Two coupled potential curves

(a) A particle on the line with two internal states has H = −d²/dx² + [[V₁, C], [C, V₂]] (ħ²/2m = 1), with V₁ = x² + 2x, V₂ = x² − 4x and C = 2x. Enclose its lowest energy E₀.
(b) As in (a), with C = 3x.

Bounds are rounded outwards (lower ones down, upper ones up). Gaps and percentages come from the rounded numbers as printed.

(a) Each channel obeys −d²/dx² ≥ W′ − W² with a W of its own. So with Uᵢ = Vᵢ + Wᵢ′ − Wᵢ², H ≥ E if U₁ > E and (U₁ − E)(U₂ − E) ≥ C² everywhere.

Take W₁ = W₂ = x/2 − 1, and E = −5. Then
  U₁ − E = 3x²/4 + 3x + 9/2 = (3/4)(x + 2)² + 3/2
  U₂ − E = 3x²/4 − 3x + 9/2
  (U₁ − E)(U₂ − E) − C² = 9x⁴/16 − 25x²/4 + 81/4 = (9/16)(x² − 6)² + x²/2
so E₀ ≥ −5.

Take W₁ = x/5 − 2/5 and W₂ = 4x/5 − 9/5, and E = −23/5. Then
  U₁ − E = 24x²/25 + 54x/25 + 116/25 = (24/25)(x + 9/8)² + 137/40
  U₂ − E = 9x²/25 − 28x/25 + 54/25
  (U₁ − E)(U₂ − E) − C² = 216x⁴/625 − 186x³/625 − 1672x²/625 − 332x/625 + 6264/625 = (216/625)(x² − 31x/72 − 14/3)² + (24/65)(x − 13/5)² + 4567x²/39000
so E₀ ≥ −23/5 = −4.6.

Upper bound. Put exp(−a(x − bᵢ)²/2) in channel i, with overlap exp(−a(b₁ − b₂)²/4). For a = 1, b₁ = 7/3 and b₂ = 7/3, the channels' energies are 1/2 + 1/2 + 91/9 = 100/9 and 1/2 + 1/2 − 35/9 = −26/9, and their coupling is 14/3. So E₀ ≤ 37/9 − √(7² + 196/9) = 37/9 − 7√13/3 < −4.3018.

So −4.6000 ≤ E₀ ≤ −4.3018, a gap of 30% of the height above the lower adiabatic curve's minimum (1.00). Numerically (uncertified) E₀ ≈ −4.30278. On the same scale the lower bounds −5.0000 and −4.6000 miss it by 70% and 30%, and the upper by 0.098%.

(b) Take W₁ = W₂ = x/2 − 1, and E = −20/3. Then
  U₁ − E = 3x²/4 + 3x + 37/6 = (3/4)(x + 2)² + 19/6
  U₂ − E = 3x²/4 − 3x + 37/6
  (U₁ − E)(U₂ − E) − C² = 9x⁴/16 − 35x²/4 + 1369/36 = (9/16)(x² − 70/9)² + 4
so E₀ ≥ −20/3 > −6.667.

Take W₁ = 0 and W₂ = 2x/3 − 5/3, and E = −32/5. Then
  U₁ − E = x² + 2x + 32/5 = (x + 1)² + 27/5
  U₂ − E = 5x²/9 − 16x/9 + 193/45
  (U₁ − E)(U₂ − E) − C² = 5x⁴/9 − 2x³/3 − 212x²/45 − 14x/5 + 6176/225 = (x − 13/5)²[(5/9)(x + 2)² + 119/249] + (484/1245)(x − 107/22)²
so E₀ ≥ −32/5 = −6.4.

For a = 1, b₁ = 5/2 and b₂ = 5/2, the channels' energies are 1/2 + 1/2 + 45/4 = 49/4 and 1/2 + 1/2 − 15/4 = −11/4, and their coupling is 15/2. So E₀ ≤ 19/4 − √((15/2)² + 225/4) = 19/4 − 15√2/2 < −5.856.

So −6.400 ≤ E₀ ≤ −5.856, a gap of 54% of the height above the lower adiabatic curve's minimum (1.00). Numerically (uncertified) E₀ ≈ −5.8713. On the same scale the lower bounds −6.667 and −6.400 miss it by 80% and 53%, and the upper by 1.5%.